A donor in a parabolic dot

The confinement has ω_x = 0.5, ω_y = 0.5 and ω_z = 4. In effective atomic units and without spin, H = ½p² + 0.125x² + 0.125y² + 8z² − 1/r. Enclose E, the lowest level with L_z = m = 2 and even parity under z → −z, in the 3D continuum.

Bounds, including intermediate ones, are rounded outwards (lower ones down, upper ones up). Gaps and percentages come from the printed numbers.

Expanded, H = H₀ − 1/r with H₀ = ½p² + 0.125ρ² + 8z², where ρ² = x² + y². Its transverse frequency is 0.5. Its spectrum in the sector starts at E₀ = 3·0.5 + 0.5·4 = 3.5.

Dropping the harmonic terms leaves the Coulomb level n = 3, so E ≥ −1/18. The tangent 0.125ρ² ≥ 0.927 − 1.71875/ρ² turns |m| = 2 into 0.75 and n into 1.75, so dropping the well in z, E ≥ 0.7637. Giving 0.085p² to the attraction puts its level n = 3 at −(1/18)/0.17. Then H₀ − 0.085p² starts at 3.5·√0.83 ≥ 3.1886. Together, E ≥ 2.8618. From above, the trial function r² e^(−λr) with nℓ = 3d has ⟨H⟩ = 0.5λ² − (1/3)λ + 17.5/λ², and λ = 2.5 gives E ≤ 5.0917.

To prove E ≥ ε, show that H − ε has no negative eigenvalue. For a share t of the kinetic energy, write H − ε = [t(p² + λ²)/2 − 1/r] + W. The bracket is diagonal in the Sturmians, which are Coulomb functions with the common exponent λ and ⟨1/r⟩ = 1. Its entries are tλn − 1, with n = radial nodes + ℓ + 1, so only the first few are negative. If W ≥ 0, then W ≥ WP(PWP)⁻¹PW for any projector P (Aronszajn), and with P on a few Sturmians that leaves a finite matrix. For one function φ, with w = ⟨s, Wφ⟩ on each Sturmian s, the determinant changes sign, so that one negative eigenvalue is lifted, if ⟨φ, Wφ⟩ + Σw²/(tλn − 1) < 0. Sturmians left out of a table have w = 0.

Take t = 0.092, λ = 3 and ε = 2.921. Then H₀ − 0.046p² starts at 3.5·√0.908 ≥ 3.3351. That is at least ε + tλ²/2 = 3.335, so W ≥ 0. For the single Sturmian φ with nℓ = 3d,
  Wφ = [8.172/r − 7.421 + 0.125ρ² + 8z²]φ.
The table has each operator's element between s and φ at λ = 1. By scaling, w is their sum with the weights −7.421/3 ≈ −2.4737, 0.125/3³ ≈ 0.0046296 and 8/3³ ≈ 0.29630, plus 8.172 for s = φ.
s (nℓ) | overlap | ρ² | z² | w | tλn − 1 | w²/(tλn − 1)
3d | 3 | 36 | 6 | 2.695 | −0.172 | −42.23
4d | −√6/2 | −18√6 | −3√6 | 0.6482 | 0.104 | 4.040
5d | 0 | 36√21/7 | 6√21/7 | 1.273 | 0.38 | 4.265
5g | 0 | −30√7/7 | 30√7/7 | 3.307 | 0.38 | 28.78
6d | 0 | −9√14/7 | −3√14/14 | −0.2598 | 0.656 | 0.1029
6g | 0 | 3√70/7 | −3√70/7 | −1.046 | 0.656 | 1.668
The last column and ⟨φ, Wφ⟩ = 2.695 add up to −0.68 < 0. That lifts the bracket's only negative entry, so E ≥ 2.921.

Now P takes all Sturmians with n ≤ N. The upper bound is Rayleigh–Ritz's in the same shells, with its own λ, and both are checked in interval arithmetic.
N | functions | λ | t | lower | upper | gap/binding | seconds, given λ
3 | 1 | 3 | 0.092 | 2.92 | 5.1 | 4.5 | 0.008
4 | 2 | 2.4 | 0.118 | 2.94 | 4.9 | 4.1 | 0.01
5 | 4 | 3.5 | 0.068 | 2.962 | 3.72 | 1.6 | 0.009
7 | 9 | 4 | 0.052 | 2.991 | 3.29 | 0.62 | 0.008
9 | 16 | 3 | 0.0784 | 3.007 | 3.13 | 0.25 | 0.01
12 | 30 | 4 | 0.04964 | 3.0147 | 3.052 | 0.077 | 0.02
16 | 56 | 5 | 0.03387 | 3.01676 | 3.0209 | 0.0086 | 0.03
22 | 110 | 6 | 0.02443 | 3.017109 | 3.017278 | 3.5e-4 | 0.07
30 | 210 | 6 | 0.02443 | 3.017171 | 3.0171867 | 3.3e-5 | 0.3
42 | 420 | 8 | 0.014 | 3.017186134 | 3.017186150 | 3.3e-8 | 0.2
The binding energy obeys 0.482813850 ≤ E₀ − E ≤ 0.482813866, and relative gaps use its lower end. The earlier lower bounds fall short of the best upper one by 636% (free atom), 467% (tangent), 32% (shared kinetic energy) and 20% (one-function projection).

Keeping only the lowest angular momenta, at N = 30 and the same λ, with t searched afresh:
max ℓ | its weight in ψ at N = 42 (uncertified) | lower | upper
2 | 0.7019 | 2.80 | 4.8
4 | 0.2051 | 2.944 | 3.65
6 | 0.0653 | 2.986 | 3.26
8 | 0.0198 | 3.004 | 3.110
10 | 0.0057 | 3.0128 | 3.051

The best Ritz function's moments (uncertified), with the first trial's in brackets, are ⟨1/r⟩ ≈ 0.506 (0.833), ⟨ρ²⟩ ≈ 5.12 (1.92) and ⟨z²⟩ ≈ 0.124 (0.320).

Other levels, bounded the same way:
sector | level | lower | upper | level − E ≥ | ≤
m = 0, even in z | 1 | 1.14775 | 1.14776 | −1.86944 | −1.86942
m = 0, odd in z | 1 | 5.53321 | 5.53324 | 2.51602 | 2.51606
m = 1, even in z | 1 | 2.33870 | 2.33876 | −0.67849 | −0.67842

Varying a factor on the confining frequencies:
factor | E₀ | binding at least | at most
0.3 | 1.05 | 0.27532 | 0.27535
0.7 | 2.45 | 0.40772 | 0.40773
1 | 3.5 | 0.48281 | 0.48282
1.4 | 4.9 | 0.56714 | 0.56715